Josephson array at offset charge 2/5 on the body-centred tetragonal lattice: moment bootstrap

On the infinite body-centred tetragonal lattice (square layers, each site above the centre of a square), each site has a phase θ and an integer charge n = −i∂/∂θ. A site has 4 in-plane bonds and 8 interlayer bonds. With ν = n − 2/5 and θ_ij = θ_i − θ_j,
H = ½ Σ ν_i² − 0.02 Σ_in-plane cos θ_ij − 0.04 Σ_interlayer cos θ_ij.
Bound the ground-state energy per site, e.

Bounds and proved ranges are rounded outwards (lower ends down, upper ends up). Gaps come from the rounded bounds.

A first lower bound is an uncertainty relation. Let C + iS = 0.02 Σ_in-plane exp i(θ − θ_j) + 0.04 Σ_interlayer exp i(θ − θ_j) around a site, so that C² + S² ≤ 0.16. For A = ν − i(3/4)S, A†A ≥ 0 reads ν² ≥ ¾C − (9/16)S². A site's energy is at least ½ν² − ½C ≥ (9/32)C² − (1/8)C − 0.045, so e ≥ −53/900. Using instead ν² ≥ 0.16 and C ≤ 0.4 gives −0.12.

Trial states give the upper bounds 0.0582 from a mean-field product with ⟨n⟩ = 0.28 and |⟨exp iθ⟩| = 0.55; 0.0578 from a product of clusters of 4 sites.

The bootstrap works with the moments of a large periodic lattice's ground state, which stays a ground state when averaged over the space group, complex conjugation and the global phase. Let 1 be a neighbour of site 0 across an in-plane bond and 2 be a neighbour across an interlayer bond, with a prime for another such neighbour, and average over the choices. Products are Weyl-ordered. Then
e = ½⟨ν²⟩ − 0.04⟨cos(θ₀ − θ₁)⟩ − 0.16⟨cos(θ₀ − θ₂)⟩.
Minimizing this under constraints that the ground state obeys gives a lower bound. For any operators O, the matrix ⟨O†O′⟩ is positive (positivity), and ⟨[H, O]⟩ = 0 (stationarity). As no O can lower the energy, the matrix G(O, O′) = ½⟨O†[H, O′] + O′†[H, O]⟩ is positive too (stability). For example,
⟨[H, ν₀ exp i(θ₀ − θ₁)]⟩ = −0.01 − 0.03⟨cos(θ₁ − θ₁′)⟩ − 0.16⟨cos(θ₁ − θ₂)⟩ − ⟨ν₀ν₁ cos(θ₀ − θ₁)⟩ + ⟨ν₀² cos(θ₀ − θ₁)⟩ + 0.01⟨cos(2θ₀ − 2θ₁)⟩ + 0.03⟨cos(2θ₀ − θ₁ − θ₁′)⟩ + 0.16⟨cos(2θ₀ − θ₁ − θ₂)⟩ = 0
⟨[H, ν₀ exp i(θ₀ − θ₂)]⟩ = −0.02 − 0.04⟨cos(θ₁ − θ₂)⟩ − 0.14⟨cos(θ₂ − θ₂′)⟩ − ⟨ν₀ν₂ cos(θ₀ − θ₂)⟩ + ⟨ν₀² cos(θ₀ − θ₂)⟩ + 0.02⟨cos(2θ₀ − 2θ₂)⟩ + 0.04⟨cos(2θ₀ − θ₁ − θ₂)⟩ + 0.14⟨cos(2θ₀ − θ₂ − θ₂′)⟩ = 0
G(exp(iθ), exp(iθ)) = 1/2 + ⟨ν⟩
G(exp(−iθ), exp(−iθ)) = 1/2 − ⟨ν⟩
G(exp i(θ₀ − θ₁), exp i(θ₀ − θ₁)) = 1

The first rung is positivity for the operators 1, ν₀, and ν_j and exp ±iθ_0j for the 12 neighbours j of site 0. Later rungs add stationarity and stability, which grow with the moments in use, and these groups of operators (not counting any that the first rung has):
phases (13 operators): exp iθ within one step
doubles (24 operators): exp 2iθ_ij on bonds at site 0
kicks (148 operators): exp iθ_i times 1, ν_i, ν_j or exp iθ_ij, and adjoints, on the same bonds
currents (48 operators): ν_i exp ±iθ_ij there
integers: ⟨O†N(N − 1)O′⟩ is positive for phase factors O, as N = n₀ or n₀ + n_j is a whole number
Each dual certificate is checked in interval arithmetic. Its residual is controlled by a priori bounds from ⟨ν²⟩ ≤ 0.57, which holds because e is at most the energy of n = 0.

Each row keeps the earlier constraints. Where there was a choice, the first column shows the gap that each candidate would leave, and the best was taken. Gaps to 0.0578 are relative to the best trial state's gain over the state n = 0, which is 0.08 − 0.0578 = 0.0222.
gap if added | added | moments | largest matrix | e ≥ | gap | seconds (other candidates excluded)
– | first rung | 41 | 38 | −0.0292 | 392% | 0.02
phases 392%, doubles 365%, kicks 298%, currents 299%, integers 223%, stationarity 392%, stability 392% | integers | 449 | 38 | 0.0082 | 223% | 0.2
phases 218%, doubles 185%, kicks 68%, currents 78%, stationarity 211%, stability 223% | kicks | 506 | 74 | 0.0426 | 68% | 0.5
phases 68%, doubles 68%, currents 58%, stationarity 60%, stability 68% | currents | 515 | 86 | 0.0450 | 58% | 0.6
phases 58%, doubles 57%, stationarity 56%, stability 58% | stationarity | 515 | 86 | 0.0453 | 56% | 0.6
phases 56%, doubles 56%, stability 56% | doubles | 550 | 110 | 0.0454 | 56% | 0.8
phases 56%, stability 56% | phases | 550 | 110 | 0.0454 | 56% | 0.8
– | stability | 586 | 110 | 0.0454 | 56% | 1
The last rung has 32 stationarity equations. Its gap is 294% without integers, 60% without currents, 57% without stationarity and still 56% without any one of doubles, kicks, stability or phases.

Some optimal moments of the first and last rungs follow. They are uncertified, and quantities at an optimum use their unrounded values. Extremizing a moment on the last rung, with the energy held below the best trial state's, proves a range for it. A dash marks a first-rung moment that isn't in e.
moment | first rung | last rung | proved range
⟨ν⟩ | – | −0.11 | −0.30 to 0.12
⟨ν²⟩ | 0.06 | 0.24 | 0.19 to 0.30
⟨cos(θ₀ − θ₁)⟩ | 0.27 | 0.36 | 0.14 to 0.48
⟨cos(θ₀ − θ₂)⟩ | 0.30 | 0.38 | 0.19 to 0.47
⟨ν₀ν₁⟩ | – | −0.01 | −0.14 to 0.14
⟨cos(2θ₀ − 2θ₁)⟩ | – | 0.001 | −0.10 to 0.12
The mean charge ⟨n⟩ = ⟨ν⟩ + 2/5 is strictly between 0 and 1, which excludes a Mott insulator of integer filling. In all, 0.0454 ≤ e ≤ 0.0578.

With integers, kicks, currents, stationarity and doubles added, at other Josephson couplings:
factor | e ≥ | trial state's e | ⟨ν⟩
1/4 | 0.079741 | 0.079776 | −0.4001 to −0.3989
1/2 | 0.0767 | 0.0792 | −0.41 to −0.14
2 | −0.046 | −0.019 | −0.29 to 0.23
4 | −0.269 | −0.226 | −0.30 to 0.30